Tsirelson's bound for a Bell operator with 4 + 4 observables

Hermitian operators Aᵢ on one system and Bⱼ on another all square to 1. Let E₀ be the least mean of H over all such operators and all states. Does the bound for numbers ±1 still hold?
  (a) H = A₁(B₁ + B₂ + B₃ + 2B₄) + A₂(2B₁ + 2B₂ + 2B₃ − B₄) + A₃(2B₁ + 2B₂ − B₃ + B₄) + A₄(2B₃ − B₄)
  (b) H = A₁(2B₁ + B₂ + 2B₃ + B₄) + A₂(B₁ − B₂ + B₃ + B₄) + A₃(B₁ − B₂ − B₃ + 2B₄) + A₄(2B₃ − 2B₄)
  (c) H = A₁(2B₁ + 2B₂ + 3B₃ + B₄) + A₂(3B₁ + 2B₂ − 3B₃ + 3B₄) + A₃(2B₁ + B₂ − 2B₃ − B₄) + A₄(3B₃ + 3B₄)

Bounds are rounded outwards (lower ones down, upper ones up). Percentages come from the rounded numbers as printed.

(a) Write H = Σ AᵢCᵢ. With numbers ±1, the best A's give −Σ|Cᵢ|, and B₁ = 1 loses nothing. The signs of the B's give Σ|Cᵢ| = 15 for ++++, 13 for +++−, 13 for ++−+, 9 for ++−−, 5 for +−++, 9 for +−+−, 9 for +−−+, 5 for +−−−. So classically H ≥ −15.

For operators, with braces for anticommutators,
  C₁² = 7 + {B₁, B₂} + {B₁, B₃} + 2{B₁, B₄} + {B₂, B₃} + 2{B₂, B₄} + 2{B₃, B₄}
  C₂² = 13 + 4{B₁, B₂} + 4{B₁, B₃} − 2{B₁, B₄} + 4{B₂, B₃} − 2{B₂, B₄} − 2{B₃, B₄}
  C₃² = 10 + 4{B₁, B₂} − 2{B₁, B₃} + 2{B₁, B₄} − 2{B₂, B₃} + 2{B₂, B₄} − {B₃, B₄}
  C₄² = 5 − 2{B₃, B₄}
Weights are chosen roughly in proportion to 1/√⟨Cᵢ²⟩ at a numerical minimum of ⟨H⟩. The anticommutators cancel or fit into squares: W = 4C₁² + 3C₂² + 3C₃² + 6C₄² = 127 + 28{B₁, B₂} + 10{B₁, B₃} + 8{B₁, B₄} + 10{B₂, B₃} + 8{B₂, B₄} − 13{B₃, B₄} = 235 − [(1/11)(−8B₁ − 8B₂ + 13B₃ + 11B₄)² + (2/11)(−B₁ − B₂ + 3B₃)² + 34(B₁ − B₂)²] ≤ 235. As ⟨AᵢCᵢ⟩² ≤ ⟨Cᵢ²⟩, Cauchy–Schwarz gives ⟨H⟩² ≤ (1/4 + 1/3 + 1/3 + 1/6)·235 = 3055/12, and E₀ ≥ −15.9557.

In a singlet, spin components along unit vectors a and b have the mean product −a·b, so an Aᵢ along Cᵢ gives minus its length. With Pauli matrices Z and X, take B₁ = Z, B₂ = Z, B₃ = (3/5)Z + (4/5)X, B₄ = (3/5)Z − (4/5)X. Then
  C₁ = (19/5)Z − (4/5)X, of length √377/5
  C₂ = (23/5)Z + (12/5)X, of length √673/5
  C₃ = 4Z − (8/5)X, of length 4√29/5
  C₄ = (3/5)Z + (12/5)X, of length 3√17/5
and ⟨H⟩ ≤ −15.8537, which breaks the classical bound.

Hence −15.9557 ≤ E₀ ≤ −15.8537, a gap of 12% of the trial state's violation of the classical bound (15.8537 − 15 = 0.8537).

(b) The signs of the B's give Σ|Cᵢ| = 9 for ++++, 11 for +++−, 9 for ++−+, 3 for ++−−, 11 for +−++, 9 for +−+−, 11 for +−−+, 3 for +−−−. So classically H ≥ −11.

For operators,
  C₁² = 10 + 2{B₁, B₂} + 4{B₁, B₃} + 2{B₁, B₄} + 2{B₂, B₃} + {B₂, B₄} + 2{B₃, B₄}
  C₂² = 4 − {B₁, B₂} + {B₁, B₃} + {B₁, B₄} − {B₂, B₃} − {B₂, B₄} + {B₃, B₄}
  C₃² = 7 − {B₁, B₂} − {B₁, B₃} + 2{B₁, B₄} + {B₂, B₃} − 2{B₂, B₄} − 2{B₃, B₄}
  C₄² = 8 − 4{B₃, B₄}
Then W = 4C₁² + 6C₂² + 4C₃² + 5C₄² = 132 − 2{B₁, B₂} + 18{B₁, B₃} + 22{B₁, B₄} + 6{B₂, B₃} − 10{B₂, B₄} − 14{B₃, B₄} = 217 − [(1/4)(−9B₁ − 3B₂ + 8B₃ + 7B₄)² + (1/44)(11B₁ − 19B₂ − 25B₄)² + (1/550)(50B₂ + 49B₄)² + (9/50)B₄²] ≤ 217. So ⟨H⟩² ≤ (1/4 + 1/6 + 1/4 + 1/5)·217 = 2821/15, and E₀ ≥ −13.7138.

Take B₁ = Z, B₂ = −(5/13)Z − (12/13)X, B₃ = (5/13)Z − (12/13)X, B₄ = (4/5)Z + (3/5)X. Then
  C₁ = (207/65)Z − (141/65)X, of length 3√6970/65
  C₂ = (167/65)Z + (3/5)X, of length √29410/65
  C₃ = (13/5)Z + (198/65)X, of length √67765/65
  C₄ = −(54/65)Z − (198/65)X, of length 18√130/65
and ⟨H⟩ ≤ −13.6538, which breaks the classical bound.

Hence −13.7138 ≤ E₀ ≤ −13.6538, a gap of 2.3% of the trial state's violation of the classical bound (13.6538 − 11 = 2.6538).

(c) The signs of the B's give Σ|Cᵢ| = 19 for ++++, 9 for +++−, 17 for ++−+, 17 for ++−−, 13 for +−++, 7 for +−+−, 11 for +−−+, 15 for +−−−. So classically H ≥ −19.

For operators,
  C₁² = 18 + 4{B₁, B₂} + 6{B₁, B₃} + 2{B₁, B₄} + 6{B₂, B₃} + 2{B₂, B₄} + 3{B₃, B₄}
  C₂² = 31 + 6{B₁, B₂} − 9{B₁, B₃} + 9{B₁, B₄} − 6{B₂, B₃} + 6{B₂, B₄} − 9{B₃, B₄}
  C₃² = 10 + 2{B₁, B₂} − 4{B₁, B₃} − 2{B₁, B₄} − 2{B₂, B₃} − {B₂, B₄} + 2{B₃, B₄}
  C₄² = 18 + 9{B₃, B₄}
Then W = 3C₁² + 2C₂² + 4C₃² + 3C₄² = 210 + 32{B₁, B₂} − 16{B₁, B₃} + 16{B₁, B₄} − 2{B₂, B₃} + 14{B₂, B₄} + 26{B₃, B₄} = 355 − [(1/17)(16B₁ + 2B₂ + 17B₃ − 26B₄)² + (1/935)(144B₁ − 186B₂ + 55B₄)² + (2/7205)(131B₁ − 144B₂)² + (1/131)B₂²] ≤ 355. So ⟨H⟩² ≤ (1/3 + 1/2 + 1/4 + 1/3)·355 = 6035/12, and E₀ ≥ −22.4259.

Take B₁ = Z, B₂ = Z, B₃ = X, B₄ = (4/5)Z + (3/5)X. Then
  C₁ = (24/5)Z + (18/5)X, of length 6
  C₂ = (37/5)Z − (6/5)X, of length √1405/5
  C₃ = (11/5)Z − (13/5)X, of length √290/5
  C₄ = (12/5)Z + (24/5)X, of length 12√5/5
and ⟨H⟩ ≤ −22.2691, which breaks the classical bound.

Hence −22.4259 ≤ E₀ ≤ −22.2691, a gap of 4.8% of the trial state's violation of the classical bound (22.2691 − 19 = 3.2691).